A sum of squares for a Heisenberg magnet on a graph of six sites and six bonds

Site i has spin sᵢ and spin vector Sᵢ (ħ = 1). Enclose the lowest eigenvalue E₀ of
  (a) H = 2S₁·S₂ + 3S₁·S₃ + S₂·S₄ + 2S₃·S₅ + S₄·S₅ + S₄·S₆, with all spins 1/2
  (b) H = 2S₁·S₂ + 2S₁·S₃ + 3S₂·S₄ + 2S₃·S₅ + 3S₄·S₅ + 3S₄·S₆, with all spins 1/2

Bounds are rounded outwards (lower ones down, upper ones up). Percentages come from the rounded numbers as printed.

(a) The aim is to write the energy as a constant plus squares A†A, whose means cannot be negative. Write [i j] for 4Sᵢ·Sⱼ. For spins ½, [i j]² = 3 − 2[i j] and [i j][j k] + [j k][i j] = 2[i k]. H is unchanged by the site permutation (1 3)(2 5). Average the ground state over the group that this generates, and write ≃ between operators that then have equal means. Let K = 4H ≃ 4[1 2] + 3[1 3] + 2[2 4] + [4 6], and take
  A₁ = 4[1 5] + [2 5] + [3 5]
    A₁² = 54 − 32[1 5] + 8[1 2] + 8[1 3] − 2[2 5] + 2[2 3] − 2[3 5] ≃ 54 − 30[1 5] + 6[1 2] + 8[1 3] − 2[2 5]
  A₂ = 12 + 4[1 2] + 3[1 3] + 2[2 3] + [2 4]
    A₂² = 234 + 76[1 2] + 70[1 3] + 64[2 3] + 22[2 4] + 8[1 4] + 6[1 3][2 4] + 4[3 4] ≃ 234 + 76[1 2] + 70[1 3] + 64[1 5] + 22[2 4] + 12[1 4] + 6[1 3][2 4]
  A₃ = [1 3] + [1 4] + 2[1 5] − [4 5]
    A₃² = 21 − 2[1 3] + 2[3 4] + 4[3 5] − 2[1 3][4 5] − 6[1 4] + 2[4 5] − 10[1 5] ≃ 21 − 2[1 3] − 4[1 4] + 4[1 2] − 2[1 3][2 4] + 2[2 4] − 10[1 5]
  A₄ = 6 + [2 4] + [4 5] + 2[4 6]
    A₄² = 54 + 10[2 4] + 10[4 5] + 16[4 6] + 2[2 5] + 4[2 6] + 4[5 6] ≃ 54 + 20[2 4] + 16[4 6] + 2[2 5] + 8[2 6]
Let W = A₁² + A₂² + 3A₃² + A₄², and compare it with the energy term by term:
operator | coefficient in W | in 24K
[1 2] | 6 + 76 + 3·4 = 94 | 96
[1 3] | 8 + 70 + 3·(−2) = 72 | 72
[2 4] | 22 + 3·2 + 20 = 48 | 48
[4 6] | 16 | 24
[1 5] | −30 + 64 + 3·(−10) = 4 | 0
[2 5] | −2 + 2 = 0 | 0
[1 4] | 12 + 3·(−4) = 0 | 0
[1 3][2 4] | 6 + 3·(−2) = 0 | 0
[2 6] | 8 | 0
1 | 54 + 234 + 3·21 + 54 = 405 | 0
So 24K ≃ W − 405 + 2[1 2] + 8[4 6] − 4[1 5] − 8[2 6]. As ⟨W⟩ ≥ 0 and each bracket is −3 or 1, 4E₀ ≥ (−405 − 6 − 24 − 4 − 8)/24 = −149/8 = −18.625.

For an upper bound, take 3a + 2b, where a = (1,2)(3,5)(4,6), b = (1,3)(2,5)(4,6) are products of singlets (↑↓ − ↓↑)/√2. Between two of them, Sᵢ·Sⱼ is −3/4 or 3/4 times the overlap if their bonds link i to j in an odd or even number of steps, and otherwise 0. So
  ⟨a|H|a⟩ = (3/4)(−2 − 2 − 1) = −15/4
  ⟨a|b⟩ = 1/2, ⟨a|H|b⟩ = (3/8)(−2 − 3 − 2 − 1) = −3
  ⟨b|H|b⟩ = (3/4)(−3 − 1) = −3
and ⟨H⟩ = [9·(−15/4) + 12·(−3) + 4·(−3)]/[9 + 12·(1/2) + 4] = −327/76 ≤ −4.3026.

Hence −4.6563 ≤ E₀ ≤ −4.3026, a gap of 8.2% of the trial energy's depth below the spectrum's mean (at 0). Numerically (uncertified) E₀ ≈ −4.3508, so the lower bound has 86% of the slack.

(b) Average as before. Let K = 4H ≃ 4[1 2] + 2[1 3] + 6[2 4] + 3[4 6], and take
  A₁ = 3 − 4[1 5] − 2[2 5]
    A₁² = 69 − 56[1 5] − 20[2 5] + 16[1 2]
  A₂ = 8 + 2[1 2] + 2[1 3] + [2 4] − 2[3 4] − [4 5]
    A₂² = 106 + 24[1 2] + 24[1 3] + 14[2 4] − 40[3 4] − 18[4 5] + 4[2 3] − 4[1 4] − 8[1 2][3 4] − 4[1 2][4 5] + 4[1 3][2 4] − 4[1 3][4 5] − 2[2 5] + 4[3 5] ≃ 106 + 28[1 2] + 24[1 3] − 4[2 4] − 44[1 4] + 4[1 5] − 8[1 2][3 4] − 4[1 2][4 5] − 2[2 5]
  A₃ = 7 + [2 4] + [4 5] + 2[4 6]
    A₃² = 67 + 12[2 4] + 12[4 5] + 20[4 6] + 2[2 5] + 4[2 6] + 4[5 6] ≃ 67 + 24[2 4] + 20[4 6] + 2[2 5] + 8[2 6]
  A₄ = 8 + 2[1 4] + [2 4] + 6[3 4] + 3[3 5] + 3[4 5]
    A₄² = 241 + 24[1 4] + 14[2 4] + 42[3 4] + 66[3 5] + 66[4 5] + 4[1 2] + 24[1 3] + 12[1 4][3 5] + 12[1 5] + 12[2 3] + 6[2 4][3 5] + 6[2 5] ≃ 241 + 66[1 4] + 80[2 4] + 70[1 2] + 24[1 3] + 12[1 2][3 4] + 24[1 5] + 6[1 2][4 5] + 6[2 5]
Let W = A₁² + 3A₂² + 9A₃² + 2A₄²:
operator | in W | in 60K
[1 2] | 16 + 3·28 + 2·70 = 240 | 240
[1 3] | 3·24 + 2·24 = 120 | 120
[2 4] | 3·(−4) + 9·24 + 2·80 = 364 | 360
[4 6] | 9·20 = 180 | 180
[1 5] | −56 + 3·4 + 2·24 = 4 | 0
[2 5] | −20 + 3·(−2) + 9·2 + 2·6 = 4 | 0
[1 4] | 3·(−44) + 2·66 = 0 | 0
[1 2][3 4] | 3·(−8) + 2·12 = 0 | 0
[1 2][4 5] | 3·(−4) + 2·6 = 0 | 0
[2 6] | 9·8 = 72 | 0
1 | 69 + 3·106 + 9·67 + 2·241 = 1472 | 0
So 60K ≃ W − 1472 − 4[2 4] − 4[1 5] − 4[2 5] − 72[2 6]. Thus 4E₀ ≥ (−1472 − 4 − 4 − 4 − 72)/60 = −389/15 ≥ −25.9334.

For an upper bound, take 5a + b − c, where a = (1,2)(3,5)(4,6), b = (1,4)(2,3)(5,6), c = (1,5)(2,6)(3,4). So
  ⟨a|H|a⟩ = (3/4)(−2 − 2 − 3) = −21/4
  ⟨a|b⟩ = −1/4, ⟨a|H|b⟩ = (−3/16)(−2 + 2 + 3 − 2 + 3 − 3) = −3/16
  ⟨a|c⟩ = 1/4, ⟨a|H|c⟩ = (3/16)(−2 + 2 + 3 − 2 + 3 − 3) = 3/16
  ⟨b|H|b⟩ = (3/4)(0) = 0
  ⟨b|c⟩ = −1/4, ⟨b|H|c⟩ = (−3/16)(−2 + 2 + 3 − 2 + 3 − 3) = −3/16
  ⟨c|H|c⟩ = (3/4)(0) = 0
and ⟨H⟩ = [25·(−21/4) + 10·(−3/16) − 10·(3/16) − 2·(−3/16)]/[25 + 10·(−1/4) − 10·(1/4) + 1 − 2·(−1/4) + 1] = −359/60 ≤ −5.9833.

Hence −6.4834 ≤ E₀ ≤ −5.9833, a gap of 8.4% of the trial energy's depth below the spectrum's mean (at 0). Numerically E₀ ≈ −6.0172, so the lower bound has 93% of the slack.